A strict-correlation bound on the ground state of four electrons hopping on 10 sites in a row

A finite lattice model has four spin-polarized electrons, at most one per site. The sites are at A 0, B 1, C 2, D 3, E 4, F 5, G 6, H 7, J 8, K 9. The softened Coulomb pair energy 200/√(r² + 1) is rounded to w = 141, 89, 63, 49, 39, 33, 28, 25, 22 at distances r = 1, 2, 3, 4, 5, 6, 7, 8, 9. A neutralizing background, −(2/5)Σ_j w_ij, gives the rounded site energies v = A −196, B −243, C −269, D −283, E −289, F −289, G −283, H −269, J −243, K −196. With n_i counting the particles on site i, the Hamiltonian is Ĥ = T + Σ v_i n_i + W, where W is the total repulsion and T hops with amplitude −t = −30 along the bonds AB, BC, CD, DE, EF, FG, GH, HJ, JK. E₀ is its lowest eigenvalue.

Bounds are rounded outwards (lower ones down, upper ones up). Gaps come from the printed numbers.

The pair energies are
    B   C   D   E   F   G   H   J   K
A 141  89  63  49  39  33  28  25  22
B     141  89  63  49  39  33  28  25
C         141  89  63  49  39  33  28
D             141  89  63  49  39  33
E                 141  89  63  49  39
F                     141  89  63  49
G                         141  89  63
H                             141  89
J                                 141

Upper bounds. Without hopping, the best configuration (list of occupied sites) is BDGJ, with repulsion 89 + 39 + 28 + 63 + 39 + 89 = 347 and site energy −1052, so E₀ ≤ −705. A trial vector from diagonalizing 210 states gives E₀ ≤ −843.52, with ⟨n⟩ = A 0.30, B 0.58, C 0.23, D 0.54, E 0.35, F 0.35, G 0.54, H 0.23, J 0.58, K 0.30. Gaps are relative to the 138.52 that hopping gains.

Lower bounds. For any potential u, Ĥ = (T + Σ (v_i + u_i) n_i) + (W − Σ u_i n_i). The first part describes free fermions, and is at least the sum of its lowest filled levels, which are rounded down here. The second is classical, and is at least its minimum over the 210 configurations.
1. Take u = 0. The filled levels sum to −340.18 − 320.71 − 300.74 − 280.97 = −1242.60. The classical minimum is 277, at ADGK. So E₀ ≥ −965.60 (gap 88%).
2. Take u = −v, which leaves bare hopping. The filled levels sum to −57.57 − 50.48 − 39.30 − 24.93 = −172.28. The classical minimum is 347 − 1052 = −705, at BDGJ. So E₀ ≥ −877.28 (gap 24%).
3. Take the mean field of the trial occupations, Σ_{j≠i} w_ij ⟨n_j⟩, rounded and shifted: u = (0, 2, 89, 49, 88, 88, 49, 89, 2, 0). The filled levels sum to −273.33 − 269.51 − 259.33 − 250.12 = −1052.29. The classical minimum is 347 − 266 = 81, at ACFH (tied with CEHK). So E₀ ≥ −971.29 (gap 92%).
4. Maximize over u, which is Kohn–Sham theory with the strictly correlated functional, and round: u = (0, 39, 77, 86, 96, 96, 86, 77, 39, 0). The filled levels sum to −253.16 − 248.00 − 236.98 − 222.41 = −960.55. The classical minimum is 347 − 250 = 97, at ACFH (tied with ADFJ, BDFJ, BDGJ, BEGJ, BEGK and CEHK). So E₀ ≥ −863.55 (gap 14%).

Before u is rounded, mixtures of the free ground states and of the classical minima share one density, A 0.30, B 0.55, C 0.31, D 0.47, E 0.37, F 0.37, G 0.47, H 0.31, J 0.55, K 0.30 (uncertified). The determinant of the filled levels is itself a trial state, with energy at most −837.0. The gap of 20.03 has two sources: the trial vector lies 4.44 above step 4's sum of levels and 15.59 above its classical minimum. Eight of the vector's likeliest configurations are
configuration | repulsion W | Σu | W − Σu above its minimum | probability
BDGJ | 89 + 39 + 28 + 63 + 39 + 89 = 347 | 250 | 0 | 0.100
BDFJ | 89 + 49 + 28 + 89 + 39 + 63 = 357 | 260 | 0 | 0.072
BEGJ | 63 + 39 + 28 + 89 + 49 + 89 = 357 | 260 | 0 | 0.072
ADGJ | 63 + 33 + 25 + 63 + 39 + 89 = 312 | 211 | 4 | 0.049
BDGK | 89 + 39 + 25 + 63 + 33 + 63 = 312 | 211 | 4 | 0.049
ADFJ | 63 + 39 + 25 + 89 + 39 + 63 = 318 | 221 | 0 | 0.040
BEGK | 63 + 39 + 25 + 89 + 39 + 63 = 318 | 221 | 0 | 0.040
AEGJ | 49 + 33 + 25 + 89 + 49 + 89 = 334 | 221 | 16 | 0.024

Changing the hopping, with u optimized anew and each gap relative to that hopping's gain:
t | E₀ ≥, with u = 0 | E₀ ≥, best u | E₀ ≤ | gap
3 | −868.3 | −713.36 | −710.10 | 64%
8 | −876.3 | −739.02 | −728.98 | 42%
30 | −965.6 | −863.55 | −843.52 | 14%
80 | −1231.9 | −1150.12 | −1125.71 | 5.8%
300 | −2482.8 | −2413.13 | −2386.01 | 1.6%